Stacking of close-packed layers, with J₁, J₂, J₃, J₅ and K

An infinite stack of close-packed layers has each layer in position A, B or C, unlike the one below. Let σᵢ = +1 if the step to layer i is A→B, B→C or C→A, and −1 otherwise. The energy is the sum over i of w = −J₁σᵢ₋₁σᵢ − J₂σᵢ₋₂σᵢ − J₃σᵢ₋₃σᵢ − J₅σᵢ₋₅σᵢ − Kσᵢ₋₅σᵢ₋₄σᵢ₋₁σᵢ. Bound the least energy per layer, E₀, over all sequences, for (J₁, J₂, J₃, J₅, K) = (−1, 1, −1, 2, −2), (2, 2, −2, 1, −2) and (3, −3, −1, −2, 2).

Call a layer h if its two neighbours have the same position, and c otherwise. Then σ changes sign exactly at the h layers, so the letters fix every term. A sequence is a walk v → v′ on 16 states, the last four symbols, and w(x) is the cost of appending x. For any function u, u(v′) − u(v) telescopes, so E₀ ≥ min [w + u(v′) − u(v)] over all steps. Any cycle's mean cost is an upper bound, and the best u reaches the minimum mean cycle.

For (−1, 1, −1, 2, −2), no step is cheaper than appending h to chhh, so E₀ ≥ −1 − 1 − 1 − 2 − 2 = −7.

v | w(c) | w(h)
cccc | 1 | −1
ccch | 5 | −5
cchc | 3 | −3
cchh | 3 | −3
chcc | 5 | −5
chch | 1 | −1
chhc | −1 | 1
chhh | 7 | −7
hccc | 1 | −1
hcch | −3 | 3
hchc | −5 | 5
hchh | 3 | −3
hhcc | −3 | 3
hhch | 1 | −1
hhhc | −1 | 1
hhhh | −1 | 1

Write the state as abde, with c = +1 and h = −1. A linear program finds the best polynomial u of each degree.
Karp's algorithm finds the cycle (cchch) = 15R, which gives E₀ ≤ −3. Gaps are relative to the full range of the energy per layer, from the minimum to the maximum mean cycle, 6.
Degree 1, 4 coefficients: u = −a − b gives E₀ ≥ −5, a gap of 33%.
Degree 2, 10 coefficients: u = (4ae + bd − 2a − 3b − 3d − 2e)/4 gives E₀ ≥ −4, a gap of 17%.
Degree 3, 14 coefficients: u = (ab + ae + be + abe − a − b − e − 2abd)/2 gives E₀ ≥ −3. Then no excess Δ = w + u(v′) − u(v) + 3 is negative:

v | u | Δ(c) | Δ(h)
cccc | −1/2 | 4 | 0
ccch | −5/2 | 12 | 0
cchc | 3/2 | 4 | 0
cchh | −1/2 | 4 | 0
chcc | −1/2 | 8 | 0
chch | 3/2 | 0 | 0
chhc | −5/2 | 4 | 8
chhh | −1/2 | 12 | 0
hccc | −1/2 | 4 | 0
hcch | 3/2 | 0 | 4
hchc | −5/2 | 0 | 12
hchh | −1/2 | 4 | 0
hhcc | −1/2 | 0 | 8
hhch | 3/2 | 0 | 0
hhhc | 3/2 | 0 | 4
hhhh | 7/2 | 0 | 4

Δ vanishes along chch → hchc → chcc → hcch → cchc → chch, which repeats (cchch), the polytype 15R with layers ABCACBCABACABCB, so E₀ = (3J₂ + 3J₃ + 3K − J₁ − 5J₅)/5 = −3. The only other such cycle, (ccchhhh) = 7H, shares no state with it, so there is no residual entropy. Now vary K alone. As E₀ is concave, certificates at the crossings and limits (not shown) prove the whole table.

a ground state | E₀ | range
(cccchhhh) = 24R | (2K − 1)/2 | K ≤ −15/4
(ccchhhh) = 7H | (5K − 11)/7 | −15/4 ≤ K ≤ −2
(cchch) = 15R | (3K − 9)/5 | −2 ≤ K ≤ −1
(chhhh) = 15R | (−13 − K)/5 | −1 ≤ K ≤ 2
(c) = 3C | −1 − K | K ≥ 2

For (2, 2, −2, 1, −2), no step is cheaper than appending c to hchc, so E₀ ≥ −2 − 2 − 2 − 1 − 2 = −9.

v | w(c) | w(h)
cccc | −1 | 1
ccch | 1 | −1
cchc | −3 | 3
cchh | 3 | −3
chcc | 1 | −1
chch | −1 | 1
chhc | −5 | 5
chhh | 5 | −5
hccc | −3 | 3
hcch | −5 | 5
hchc | −9 | 9
hchh | 1 | −1
hhcc | −5 | 5
hhch | −3 | 3
hhhc | −7 | 7
hhhh | −1 | 1

Karp's algorithm finds the cycle (cch) = 6H, which gives E₀ ≤ −3. Gaps are relative to the full range, 7.
Degree 1, 4 coefficients: u = 2d + 2e gives E₀ ≥ −5, a gap of 29%.
Degree 2, 10 coefficients: u = (a + b + d + e + 2ab + 2bd + 4de)/2 gives E₀ ≥ −4, a gap of 14%.
Degree 3, 14 coefficients: u = (a + b + d + 3e + 2ab − ad + 4bd − be + 4de − 2ade)/2 gives E₀ ≥ −3. Then no excess Δ = w + u(v′) − u(v) + 3 is negative:

v | u | Δ(c) | Δ(h)
cccc | 6 | 2 | 0
ccch | 2 | 2 | 0
cchc | 0 | 0 | 0
cchh | 0 | 8 | 0
chcc | 0 | 10 | 0
chch | −6 | 2 | 8
chhc | 2 | 0 | 0
chhh | 0 | 8 | 0
hccc | 6 | 0 | 2
hcch | −2 | 0 | 10
hchc | −6 | 0 | 12
hchh | −2 | 8 | 4
hhcc | 4 | 0 | 2
hhch | −6 | 0 | 10
hhhc | 0 | 0 | 4
hhhh | 2 | 0 | 4

Δ vanishes along hcch → cchc → chcc → hcch, which repeats (cch), the polytype 6H with layers ABCACB, so E₀ = (J₂ + 3J₃ + K − J₁ − J₅)/3 = −3. The only other such cycle, (cccchhhh) = 24R, shares no state with it, so there is no residual entropy. Now vary J₂ alone.

a ground state | E₀ | range
(ch) = 4H | 2 + J₂ | J₂ ≤ −29/2
(cchch) = 15R | (3J₂ − 19)/5 | −29/2 ≤ J₂ ≤ 1/2
(cch) = 6H | (J₂ − 11)/3 | 1/2 ≤ J₂ ≤ 2
(cccchhhh) = 24R | (−4 − J₂)/2 | 2 ≤ J₂ ≤ 6
(c) = 3C | 1 − J₂ | J₂ ≥ 6

For (3, −3, −1, −2, 2), no step is cheaper than appending c to ccch, so E₀ ≥ −3 − 3 − 1 − 2 − 2 = −11.

v | w(c) | w(h)
cccc | 1 | −1
ccch | −11 | 11
cchc | −5 | 5
cchh | −5 | 5
chcc | −3 | 3
chch | −7 | 7
chhc | −1 | 1
chhh | −9 | 9
hccc | 1 | −1
hcch | −3 | 3
hchc | 3 | −3
hchh | −5 | 5
hhcc | 5 | −5
hhch | −7 | 7
hhhc | −1 | 1
hhhh | −1 | 1

Karp's algorithm finds the cycle (ch) = 4H, which gives E₀ ≤ −5. Gaps are relative to the full range, 46/5.
Degree 1, 4 coefficients: u = −a − b − 2d gives E₀ ≥ −7, a gap of 22%.
Degree 2, 10 coefficients: u = (3e − 2a − 3b − 3ab − ad − 2bd − 5de)/2 gives E₀ ≥ −5. Then no excess Δ = w + u(v′) − u(v) + 5 is negative:

v | u | Δ(c) | Δ(h)
cccc | −13/2 | 6 | 6
ccch | −9/2 | 0 | 14
cchc | 3/2 | 0 | 12
cchh | −13/2 | 12 | 14
chcc | 3/2 | 0 | 8
chch | 7/2 | 0 | 6
chhc | 11/2 | 0 | 4
chhh | −5/2 | 2 | 12
hccc | −1/2 | 0 | 0
hcch | 3/2 | 2 | 0
hchc | 11/2 | 4 | 0
hchh | −5/2 | 8 | 10
hhcc | 3/2 | 8 | 0
hhch | 7/2 | 0 | 6
hhhc | 7/2 | 2 | 6
hhhh | −9/2 | 12 | 6

Δ vanishes along chch → hchc → chch, which repeats (ch), the polytype 4H with layers ABCB, so E₀ = J₂ − K = −5. The only other such cycle, (ccch) = 8H, shares no state with it, so there is no residual entropy. Now vary J₃ alone.

a ground state | E₀ | range
(cch) = 6H | (3J₃ − 2)/3 | J₃ ≤ −23/3
(ccch) = 8H | (J₃ − 9)/2 | −23/3 ≤ J₃ ≤ −1
(ch) = 4H | −5 | −1 ≤ J₃ ≤ 5
(c) = 3C | −J₃ | J₃ ≥ 5